From DQG towards DQG+T1+T2, one inequality at a time: carbon monosulfide (CS), (8e, 7o)

The bond length is set to 1.54 Å. H is the Coulomb Hamiltonian of 8 electrons in the 7 natural orbitals of a ¹A₁ CASSCF/cc-pVDZ solution, with 7 inner orbitals (5 a₁, 1 b₁, 1 b₂) kept full. This finite model is defined by its integrals in double precision, and its lower bounds say nothing about the continuum.

Orbitals (C2v labels; main atomic weights):
1 (a₁): σ; C 2s 62%, S 3p 36%
2 (a₁): σ; C 2p 61%, S 3p 22%
3 (b₁), 4 (b₂): π; S 3p 70%, C 2p 29%
5 (b₁), 6 (b₂): π*; C 2p 69%, S 3p 30%
7 (a₁): σ*; S 3p 36%, C 2p 31%

The determinant Φ with occupations |2222000⟩ lies at −435.3256 hartree. E is H's lowest singlet eigenvalue, in millihartree (mEh) from there, and −E will be called the correlation energy. Starting from the DQG lower bound, how much does each short violated inequality of type T1 or T2 buy?

Energy bounds are rounded outwards (lower ones down, upper ones up). The gaps and percentages that follow come from the printed numbers.

⟨H⟩ is linear in the one- and two-electron density matrices (the moments), so its minimum under conditions that every state obeys is a lower bound, here certified in interval arithmetic. The minimizing moments are called the optimum. With annihilators a, occupations n = a†a and their total N, ⟨B†B⟩ ≥ 0 for any linear combination B of monomials aa (D), a†a† (Q) or a†a (G). For aaa (T1) or a†aa (T2), the three-electron terms cancel in ⟨B†B + BB†⟩ ≥ 0. The moments are spin-invariant, and obey the sum rules ⟨X(N − 8)⟩ = ⟨XS_z⟩ = 0 for X = 1 or a†a.

Full CI (142 ¹A₁ functions) gives a state Ψ with the leading weights |2222000⟩ 0.919, |2211110⟩ 0.018, |2202200⟩ 0.012, |2220020⟩ 0.012, |2112101⟩ 0.0063, |2121011⟩ 0.0063 and occupations 1.976, 1.971, 1.942, 1.942, 0.070, 0.070, 0.028. Ψ proves E ≤ −105.100 and is numerically exact, so a lower bound's gap to that is its own slack. DQG gives E ≥ −113.45, a gap of 7.9% of the correlation energy, and DQG+T1+T2 gives E ≥ −105.707 (0.58%, in 0.5 s). Each step below finds a few monomials that expose a violation in the last optimum, imposes the condition on all their combinations (a small block of its matrix), and minimizes again. Progress is given as a share of the way from DQG to DQG+T1+T2. Moments are uncertified, and those of the DQG optimum include the occupations 1.971, 1.962, 1.932, 1.932, 0.085, 0.085, 0.034.

Step 1. The optimum violates T1 on orbitals 1, 2 [σ] and 5, 6 [π*]. Take B₁ = a₆↑a₅↑a₂↓ and B₂ = a₆↑a₅↑a₁↓ (braces are anticommutators).
rounded mean of | Ψ | DQG
{B₁†, B₁} = n₂↓n₅↑n₆↑ + (1−n₂↓)(1−n₅↑)(1−n₆↑) = 1 − n₂↓ − n₅↑ − n₆↑ + n₂↓n₅↑ + n₂↓n₆↑ + n₅↑n₆↑ | 0.0094 | 0.0113
{B₂†, B₂} = n₁↓n₅↑n₆↑ + (1−n₁↓)(1−n₅↑)(1−n₆↑) | 0.0064 | 0.0040
{B₁†, B₂} = [n₅↑n₆↑ − (1−n₅↑)(1−n₆↑)]a†₂↓a₁↓ = −(1 − n₅↑ − n₆↑)a†₂↓a₁↓ | 0.0029 | 0.0096
In the last column the cross term's size exceeds the Cauchy–Schwarz limit √(0.0113×0.0040) = 0.0067. For B = B₁ − B₂, ⟨B†B + BB†⟩ = 0.0113 + 0.0040 − 2×0.0096 = −0.0039, against 0.0100 in Ψ. Then E ≥ −113.32, up by 0.13, and 1.7% of the way.

Step 2. The optimum violates T2 on orbitals 1, 2 [σ] and 7 [σ*]. Take B₁ = a†₁↓a₇↑a₂↑ and B₂ = a†₁↓a₇↑a₁↑.
rounded mean of | Ψ | after step 1
{B₁†, B₁} = (1−n₁↓)n₂↑n₇↑ + n₁↓(1−n₂↑)(1−n₇↑) = n₁↓ − n₁↓n₂↑ − n₁↓n₇↑ + n₂↑n₇↑ | 0.0038 | 0.0064
{B₂†, B₂} = n₁↑(1−n₁↓)n₇↑ + (1−n₁↑)n₁↓(1−n₇↑) | 0.0028 | 0.0004
{B₁†, B₂} = [(1−n₁↓)n₇↑ − n₁↓(1−n₇↑)]a†₂↑a₁↑ = −(n₁↓ − n₇↑)a†₂↑a₁↑ | −0.0027 | −0.0048
In the last column the cross term's size exceeds the Cauchy–Schwarz limit √(0.0064×0.0004) = 0.0016. For B = B₁ + B₂, ⟨B†B + BB†⟩ = 0.0064 + 0.0004 − 2×0.0048 = −0.0028, against 0.0012 in Ψ. Then E ≥ −113.08, up by 0.24, and 4.8% of the way.

Step 3. The optimum violates T2 on orbitals 1, 2 [σ] and 7 [σ*]. Take B₁ = a†₂↓a₇↑a₁↑ and B₂ = a†₁↓a₇↑a₁↑.
rounded mean of | Ψ | after step 2
{B₁†, B₁} = n₁↑(1−n₂↓)n₇↑ + (1−n₁↑)n₂↓(1−n₇↑) = n₂↓ − n₁↑n₂↓ + n₁↑n₇↑ − n₂↓n₇↑ | 0.0091 | 0.0083
{B₂†, B₂} = n₁↑(1−n₁↓)n₇↑ + (1−n₁↑)n₁↓(1−n₇↑) | 0.0028 | 0.0020
{B₁†, B₂} = −[n₁↑n₇↑ − (1−n₁↑)(1−n₇↑)]a†₁↓a₂↓ = (1 − n₁↑ − n₇↑)a†₁↓a₂↓ | 0.0048 | 0.0058
In the last column the cross term's size exceeds the Cauchy–Schwarz limit √(0.0083×0.0020) = 0.0041. For B = B₁ − 2B₂, ⟨B†B + BB†⟩ = 0.0083 + 4×0.0020 − 4×0.0058 = −0.0069, against 0.0011 in Ψ. Then E ≥ −112.89, up by 0.19, and 7.2% of the way.

Step 4. The optimum violates T2 on orbitals 3, 4 [π] and 5, 6 [π*]. Take B₁ = a†₃↓a₄↓a₄↑ and B₂ = a†₅↓a₆↓a₄↑.
rounded mean of | Ψ | after step 3
{B₁†, B₁} = (1−n₃↓)n₄↑n₄↓ + n₃↓(1−n₄↑)(1−n₄↓) = n₃↓ − n₃↓n₄↑ − n₃↓n₄↓ + n₄↑n₄↓ | 0.0311 | 0.0405
{B₂†, B₂} = n₄↑(1−n₅↓)n₆↓ + (1−n₄↑)n₅↓(1−n₆↓) | 0.0230 | 0.0172
{B₁†, B₂} = [n₄↑ + (1−n₄↑)]a†₄↓a†₅↓a₆↓a₃↓ = a†₄↓a†₅↓a₆↓a₃↓ | 0.0218 | 0.0274
In the last column the cross term's size exceeds the Cauchy–Schwarz limit √(0.0405×0.0172) = 0.0264. For B = 2B₁ − 3B₂, ⟨B†B + BB†⟩ = 4×0.0405 + 9×0.0172 − 12×0.0274 = −0.0120, against 0.0698 in Ψ. Then E ≥ −112.88, up by 0.01, and 7.4% of the way.

Step 5. The optimum violates T2 on orbitals 3, 4 [π] and 5, 6 [π*]. Take B₁ = a†₄↓a₃↓a₃↑ and B₂ = a†₆↓a₅↑a₃↓.
rounded mean of | Ψ | after step 4
{B₁†, B₁} = n₃↑n₃↓(1−n₄↓) + (1−n₃↑)(1−n₃↓)n₄↓ = n₄↓ + n₃↑n₃↓ − n₃↑n₄↓ − n₃↓n₄↓ | 0.0311 | 0.0406
{B₂†, B₂} = n₃↓n₅↑(1−n₆↓) + (1−n₃↓)(1−n₅↑)n₆↓ | 0.0168 | 0.0052
{B₁†, B₂} = −[n₃↓ + (1−n₃↓)]a†₃↑a†₆↓a₅↑a₄↓ = −a†₃↑a†₆↓a₅↑a₄↓ | −0.0162 | −0.0164
In the last column the cross term's size exceeds the Cauchy–Schwarz limit √(0.0406×0.0052) = 0.0145. For B = B₁ + 2B₂, ⟨B†B + BB†⟩ = 0.0406 + 4×0.0052 − 4×0.0164 = −0.0042, against 0.0335 in Ψ. Then E ≥ −112.88, with no visible gain.

Step 6. The optimum violates T2 on orbitals 1, 2 [σ], 5 [π*] and 7 [σ*]. Take B₁ = a†₅↓a₇↑a₁↑ and B₂ = a†₅↓a₇↑a₂↑.
rounded mean of | Ψ | after step 5
{B₁†, B₁} = n₁↑(1−n₅↓)n₇↑ + (1−n₁↑)n₅↓(1−n₇↑) = n₅↓ − n₁↑n₅↓ + n₁↑n₇↑ − n₅↓n₇↑ | 0.0122 | 0.0137
{B₂†, B₂} = n₂↑(1−n₅↓)n₇↑ + (1−n₂↑)n₅↓(1−n₇↑) | 0.0056 | 0.0063
{B₁†, B₂} = [(1−n₅↓)n₇↑ − n₅↓(1−n₇↑)]a†₁↑a₂↑ = −(n₅↓ − n₇↑)a†₁↑a₂↑ | −0.0070 | −0.0104
In the last column the cross term's size exceeds the Cauchy–Schwarz limit √(0.0137×0.0063) = 0.0093. For B = 2B₁ + 3B₂, ⟨B†B + BB†⟩ = 4×0.0137 + 9×0.0063 − 12×0.0104 = −0.0133, against 0.0152 in Ψ. Then E ≥ −112.87, up by 0.01, and 7.5% of the way.

Step 7. The optimum violates T2 on orbitals 1, 2 [σ], 6 [π*] and 7 [σ*]. Take B₁ = a†₆↓a₇↑a₁↑ and B₂ = a†₆↓a₇↑a₂↑.
rounded mean of | Ψ | after step 6
{B₁†, B₁} = n₁↑(1−n₆↓)n₇↑ + (1−n₁↑)n₆↓(1−n₇↑) = n₆↓ − n₁↑n₆↓ + n₁↑n₇↑ − n₆↓n₇↑ | 0.0122 | 0.0138
{B₂†, B₂} = n₂↑(1−n₆↓)n₇↑ + (1−n₂↑)n₆↓(1−n₇↑) | 0.0056 | 0.0063
{B₁†, B₂} = [(1−n₆↓)n₇↑ − n₆↓(1−n₇↑)]a†₁↑a₂↑ = −(n₆↓ − n₇↑)a†₁↑a₂↑ | −0.0070 | −0.0109
In the last column the cross term's size exceeds the Cauchy–Schwarz limit √(0.0138×0.0063) = 0.0093. For B = B₁ + 2B₂, ⟨B†B + BB†⟩ = 0.0138 + 4×0.0063 − 4×0.0109 = −0.0046, against 0.0066 in Ψ. Then E ≥ −112.82, up by 0.05, and 8.1% of the way.

Step 8. The optimum violates T2 on orbitals 3, 4 [π] and 5, 6 [π*]. Take B₁ = a†₅↓a₆↑a₃↑ and B₂ = a†₅↓a₅↑a₄↑.
rounded mean of | Ψ | after step 7
{B₁†, B₁} = n₃↑(1−n₅↓)n₆↑ + (1−n₃↑)n₅↓(1−n₆↑) = n₅↓ − n₃↑n₅↓ + n₃↑n₆↑ − n₅↓n₆↑ | 0.0362 | 0.0403
{B₂†, B₂} = n₄↑n₅↑(1−n₅↓) + (1−n₄↑)(1−n₅↑)n₅↓ | 0.0167 | 0.0162
{B₁†, B₂} = [(1−n₅↓) + n₅↓]a†₃↑a†₆↑a₅↑a₄↑ = a†₃↑a†₆↑a₅↑a₄↑ | 0.0218 | 0.0268
In the last column the cross term's size exceeds the Cauchy–Schwarz limit √(0.0403×0.0162) = 0.0256. For B = 2B₁ − 3B₂, ⟨B†B + BB†⟩ = 4×0.0403 + 9×0.0162 − 12×0.0268 = −0.0146, against 0.0335 in Ψ. Then E ≥ −112.79, up by 0.03, and 8.5% of the way.

Some later steps, taken in the same way:
step | type | the block's lowest eigenvalue | E ≥ | of the way | gap over −E
10 | T1 | −0.0017 | −112.63 | 11% | 7.2%
15 | T1 | −0.0011 | −112.44 | 13% | 7.0%
20 | T2 | −0.00074 | −112.23 | 16% | 6.8%
30 | T1 | −0.0011 | −111.98 | 19% | 6.5%
40 | T1 | −0.00082 | −111.61 | 24% | 6.2%

At step 10, withdrawing the block of step 1, 2, 3, 4, 5, 6, 7 or 8 would cost under 0.01, 0.07, 0.20, 0.01, 0.02, 0.02, 0.03 or 0.02 mEh. After step 40, the whole matrices still have an eigenvalue of −0.0071 in T1 and −0.011 in T2.